14 spin-½ bosons on Haldane's sphere at 2l = 6 with Coulomb repulsion, total spin 2

N = 14 spin-½ bosons share the 7 orbitals of one Landau level on a sphere, a finite shell with l = 3. That is one flux quantum below the value 2l = (1/2) N of the bosonic integer Hall ν = 2 state. With n_m the number of pairs of angular momentum 2l − m (spin triplets for even m, singlets otherwise), and Haldane's pseudopotentials V_m as coefficients,
H = 1.0196 n₀ + 0.5302 n₁ + 0.4149 n₂ + 0.3622 n₃ + 0.3336 n₄ + 0.3179 n₅ + 0.3109 n₆.
These are the rounded values for 1/r (in units of e²/εℓ) in the n = 0 Landau level, with r the chord in magnetic lengths ℓ and radius √3. There is no neutralizing background. Bound the lowest energy E with total spin S = 2.

Bounds are rounded outwards (lower ones down, upper ones up), and the certificate's constant down. Gaps come from the printed numbers.

The 7 numbers n_m ≥ 0 sum to 91, of which S(S + 1)/2 + 3N(N − 2)/8 = 66 are triplets. Spread evenly over the pair states they give 55.81, the mean energy of all 630,630 states with S = S_z = 2. The best S = 2 vector in 89,514 occupation states (8 s) gives E ≤ 48.37. Gaps to the upper bound are given as shares of the 7.44 gained below that mean.

Minimizing ⟨H⟩ over mean n_m, under conditions that every state obeys, bounds E from below. The rank-k density multipole has the square G_k = 14 + 2 Σ R_k(m) n_m ≥ 0, where the 6j symbol in R_k(m) = 7(−1)^m{3 3 6−m; 3 3 k} makes it a polynomial in x = (6 − m)(7 − m)/24 − 1: R₁ = x, R₂ = (24 x² + x − 8)/15. The spin density gives G′_k = 42 + 2 (Σ_triplet − 3 Σ_singlet) R_k n_m ≥ 0.
With G₁ alone, the minimum 40.13 has n₁ = 22, n₂ = 66 and n₃ = 3, where R₁ ≈ 0.250, −0.167, −0.500 and G₁ = 0.
With G₁ and G₂ alone, the minimum 46.54 has n₀ = 971/77, n₁ = 25, n₂ = 405/11 and n₆ = 116/7, where R₂ ≈ 0.417, −0.417, −0.500, 1.000 and G₁ = G₂ = 0.
With G₁, …, G₃ alone, the minimum 47.25 has n₀ ≈ 14.41, n₁ = 25, n₂ ≈ 27.12, n₄ = 415/21 and n₆ = 33/7, where R₃ ≈ 0.167, −0.500, 0.167, 0.167, −1.000 and G₁ = G₂ = G₃ = 0.
Each row gives the bound, and the multipole that its minimum violates most (relative to its constant term), both from unrounded n_m.
conditions | E ≥ | gap | worst multipole | time
G_k, k ≤ 1 | 40.13 | 111% | G₂ = −71 | <1 ms
G_k, k ≤ 2 | 46.54 | 25% | G₃ = −28 | <1 ms
G_k, k ≤ 3 | 47.25 | 15% | G′₁ = −22 | <1 ms
all G_k, G′_k | 47.37 | 13% | all ≥ 0 | 2 ms
Onsager's choice, subtracting the potential's own multipole expansion, gives 46.92 (gap 19%).

A rounded certificate for the full linear program subtracts
0.2159 G₁ + 0.1084 G₂ + 0.0258 G₃ + 0.0055 G′₁ + 0.0419 (triplets − 66)
from H, leaving the constant −2.3670 and pair energies ≥ 0.5465. So E ≥ 91·0.5465 − 2.3670 ≥ 47.36. The best trial state's excess of 1.01 over that sits, by unrounded values, in G₂ (34%), G₃ (31%), G′₁ (16%), G₁ (11%) and n₃ (8%). The unrounded certificate, which isn't printed, proves the stronger 47.37.

In all, 47.37 ≤ E ≤ 48.37, with the lower bound from the unrounded certificate.

The mean n_m at each optimum, and the structure factor from all the unrounded n_m (uncertified):
m | x | spread evenly | linear program | best trial
0 | 0.75 | 30.64 | 14.91 | 17.48
1 | 0.25 | 13.10 | 22.64 | 18.53
2 | −0.17 | 21.21 | 30.55 | 29.37
3 | −0.50 | 8.33 | 0 | 3.06
4 | −0.75 | 11.79 | 15.83 | 16.86
5 | −0.92 | 3.57 | 2.36 | 3.41
6 | −1.00 | 2.36 | 4.71 | 2.29
G_k/14 for k = 1, …, 6, linear program: 0, 0, 0, 2.00, 2.27, 2.54.
Best trial: 0.04, 0.22, 0.84, 1.62, 2.50, 2.06.

The same conditions, spin by spin:
S | E ≥ | E ≤
0 | 47.24 | 48.20
1 | 47.29 | 48.26
2 | 47.37 | 48.37
3 | 47.50 | 48.50
4 | 47.66 | 48.87
5 | 47.88 | 49.15
6 | 48.26 | 49.45
7 | 48.93 | 49.62
The ground state must have S ≤ 5. A Zeeman term −B S_z forces S = 7 when B > 1.36, and can't when 0 ≤ B < 0.11.